A Delsarte–Yudin test of the axes through a Reed–Solomon code of length 8 and dimension 2 over GF(7) as a ground state of 1/(r² + 2) on ℝP⁴⁷

N = 49 undirected axes in ℝ⁴⁸ act as classical particles. Two at an angle θ have the distance r = sin θ. The energy E sums 1/(r² + 2) over all 1176 pairs, and E₀ is its minimum. The candidate is the axes through the values of all polynomials of degree below 2 over GF(7) at 7 fixed points, followed by the coefficient of degree 1, with each symbol replaced by a vertex of a regular simplex in ℝ⁶ centred at 0 and the whole vector normalized.

Bounds are rounded outwards (lower ones down, upper ones up).

Words that differ in w places have the inner product 1 − (7/48)w. Any 2 symbols determine a word, so inclusion–exclusion counts its partners as 48 at w = 7. For axes these inner products are squared.

With t = cos²θ, a pair has f(t) = 1/(3 − t). The zonal polynomials of ℝP⁴⁷ are P₁ = (48t − 1)/47, P₂ = (2600t² − 300t + 3)/2303, P₃ = (52416t³ − 14040t² + 780t − 5)/39151, … Decimals are calculated from unrounded values, and then rounded.
t | partners n | f | P₁ | P₂ | P₃
1/2304 | 48 | 2304/6911 | −1/48 | 827/663552 | −0.00011913
So E/N = ½ Σ n f = 55296/6911. The candidate's structure factors S_k = 1 + Σ n P_k are S₁ = 0, S₂ = 14651/13824, S₃ = 0.99428, so it's a 1-design. Any configuration's S_k are sums of squares, and for h = Σ c_k P_k,
2E/N = 49c₀ − h(1) + Σ n (f − h) + Σ_(k≥1) c_k S_k.
A bound needs h ≤ f and c₁, c₂, … ≥ 0.

Equality needs h to touch f at the candidate's value of t, tangentially. That takes degree 1, which the design's strength covers. At t = 1/2304, f = 2304/6911 and f′ = 0.111143268, so the tangent is h = 0.335648811 + 0.108827784 P₁. The slack f − h = (5308416/47761921)(t − 1/2304)²/(3 − t) is nonnegative on [0, 1).

Hence E₀/N ≥ (49c₀ − h(1))/2 ≈ (49 × 0.335648811 − 0.444476595)/2. Both slack sums vanish exactly on the candidate, so it is a ground state, and 8.0011575 ≤ E₀/N ≤ 8.0011576. Newton's products have no negative coefficient on P₁, P₂, …, so the proof works for every f with nonnegative derivatives: the candidate is universally optimal in Cohn and Kumar's sense.